Is there a complete gap above band 1 of an oblique lattice with plane group p2?

An atom in the infinite continuum has H = −∇² + V with

V = 0.6 cos x + 0.5 cos(x − y).

The coordinates are the phases bᵢ·r of the cell's reciprocal basis, so ∇² = ∂x² + 0.5∂x∂y + 2∂y², with energies in units of ħ²b₁²/2m. Reciprocal vectors G = (h, j) have integer entries, and |G|² = h² + 0.5hj + 2j². Bound Δ = min E₂(k) − max E₁(k), over the whole Brillouin zone of the primitive cell. Γ is the point k = 0.

Bounds are rounded outwards (lower ones down, upper ones up), and squared distances are rounded up. Percentages and bounds on Δ come from the printed numbers, unless marked “before rounding” or “by slope”.

Term by term, V ≥ v = −(0.6×1 + 0.5×1) = −1.1. Treated as separate oscillators (uncertified), the wells give Δ ≈ 0.90.

well at (in units of π) | per primitive cell | V | curvatures κ | quanta √(2κ) | lowest level
(1, 0) | 1 | −1.10 | 0.401, 1.45 | 0.896, 1.70 | 0.20

Symmetry and time reversal leave 1/2 of the zone, a polygon with corners (4/31, −16/31), (−4/31, 16/31), (19/31, −14/31), (12/31, 14/31) and (12/31, −17/31), where |k|² ≤ 20/31. Plane waves up to a cutoff give upper bounds. On the rest H(k) ≥ d(G) = (|G| − |k|max)² − 1.1. If every d exceeds 1, subtracting Σ V|G⟩⟨G|V/(d − 1) over them (Schur) gives a lower matrix, whose levels below 1 are lower bounds at every k. Where a coarse search puts the edges, the two matrices give:

G² up to | waves | least d | E₁ at (1/2, −1/2) | E₂ at (0, 1/2)
5 | 13 | (√7 − 0.803)² − 1.1 ≈ 2.3 | [0.145, 0.157] | [0.403, 0.421]
10 | 27 | (√12.5 − 0.803)² − 1.1 ≈ 6.4 | [0.14989, 0.15014] | [0.412294, 0.412308]
20.5 | 51 | (√22.5 − 0.803)² − 1.1 ≈ 14.4 | [0.149953, 0.149959] | [0.412297, 0.412298]

With 51 waves, the symmetry points and corners show that Δ ≤ 0.413 − 0.149 = 0.264:

k | levels for V = 0 | E₁ | E₂
Γ | 0, 1 (×2) | [−0.210, −0.209] | [0.893, 0.894]
(1/2, 0) | 1/4 (×2) | [−0.143, −0.142] | [0.441, 0.442]
(0, 1/2) | 1/2 (×2) | [0.142, 0.143] | [0.412, 0.413]
(1/2, −1/2) | 5/8 (×2) | [0.149, 0.150] | [0.540, 0.541]
(4/31, −16/31) | 16/31 (×2) | [0.144, 0.145] | [0.425, 0.426]
(19/31, −14/31) | 20/31 (×3) | [0.141, 0.142] | [0.520, 0.521]

In between, use that H(k) − |k|² is affine in k. Cut the domain into six cells and freeze the lowest state of each centre. Its energy is at least E₁ and convex in k, so the corners prove E₁ ≤ 0.323:

corners | top Ritz value there
(0, 0), (−4/31, 16/31), (12/31, 14/31) | −0.153, 0.268, 0.323
(4/31, −16/31), (0, 0), (8/31, −1/31) | 0.283, −0.198, −0.158
(4/31, −16/31), (19/31, −14/31), (8/31, −1/31) | 0.276, 0.260, −0.126
(4/31, −16/31), (19/31, −14/31), (12/31, −17/31) | 0.210, 0.214, 0.160
(8/31, −1/31), (0, 0), (12/31, 14/31) | −0.172, −0.165, 0.317
(8/31, −1/31), (19/31, −14/31), (12/31, 14/31) | −0.139, 0.262, 0.270

For E₂, cut the domain afresh, and in each cell add to the lower matrix a large multiple of the projector on the centre's lowest state. That has rank one, so the least eigenvalue μ is still at most E₂. For any point c, μ − |k − c|² is concave in k, so its least value at the corners bounds the whole cell. With rounded entries this gives E₂ ≥ 0.031:

corners | μ there | c | squared distance to c | least difference
(0, 0), (−4/31, 16/31), (12/31, 14/31) | 0.867, 0.344, 0.403 | (0.07, 0.49) | 0.503, 0.039, 0.098 | 0.305
(4/31, −16/31), (0, 0), (8/31, −1/31) | 0.308, 0.891, 0.582 | (0.16, −0.4) | 0.030, 0.314, 0.299 | 0.278
(4/31, −16/31), (19/31, −14/31), (8/31, −1/31) | 0.327, 0.504, 0.596 | (0.16, −0.4) | 0.030, 0.199, 0.299 | 0.297
(4/31, −16/31), (19/31, −14/31), (12/31, −17/31) | 0.414, 0.495, 0.504 | (0.3, −0.49) | 0.033, 0.107, 0.012 | 0.381
(8/31, −1/31), (0, 0), (12/31, 14/31) | 0.596, 0.853, 0.384 | (0.35, 0.31) | 0.259, 0.369, 0.045 | 0.337
(8/31, −1/31), (19/31, −14/31), (12/31, 14/31) | 0.559, 0.445, 0.409 | (0.5, 0.01) | 0.068, 0.413, 0.378 | 0.031

Conversely, E₁ ≥ 0.150076 at about (0.409, −0.512), found by the bisection below, and E₂ ≤ 0.412298 at (0, 1/2), so Δ ≤ 0.262222. The slack is the distance to that, as a share of its size. Now bisect the worst cell repeatedly, each half keeping its parent's bound if that is better. Here the corner values and distances aren't rounded. For comparison, the last column uses only that √(E + 1.1) has slope at most 1 in k, with at least as many cells.

cells | max E₁ ≤ | min E₂ ≥ | Δ ≥ | slack | time | Δ ≥, by slope
3 + 3 | 0.364 | −0.218 | −0.582 | 322% | 18 ms | −3.511
6 + 6 | 0.323 | 0.031 | −0.292 | 211% | 47 ms | −2.277
24 + 24 | 0.227 | 0.362 | 0.135 | 49% | 0.2 s | −0.685
100 + 100 | 0.1560 | 0.4121 | 0.2561 | 2.3% | 0.8 s | −0.056
400 + 400 | 0.150104 | 0.412297 | 0.262193 | 0.011% | 3.2 s | 0.174

So 0.262193 ≤ Δ ≤ 0.262222, and the gap is complete. Before rounding, the cutoff's uncertainty in the two levels behind the upper bound makes up 14% of this interval. Discarding the cells whose bounds rule them out puts the maximum within 0.28 of (0.409, −0.512) and the minimum within 0.0014 of (0, 1/2), up to symmetry, so the gap is indirect. The oscillator estimate is about 3.4 times the gap.

The same proof at other depths gives:

V scaled by | max E₁ | min E₂ | Δ
0.25 | [0.545, 0.546] | [0.318, 0.319] | [−0.228, −0.226]
0.5 | [0.426, 0.427] | [0.373, 0.374] | [−0.054, −0.052]
0.75 | [0.294, 0.295] | [0.415, 0.416] | [0.120, 0.122]
1 | [0.150076, 0.150104] | [0.412297, 0.412298] | [0.262193, 0.262222]

The gap opens between 0.5 and 0.75 times this depth.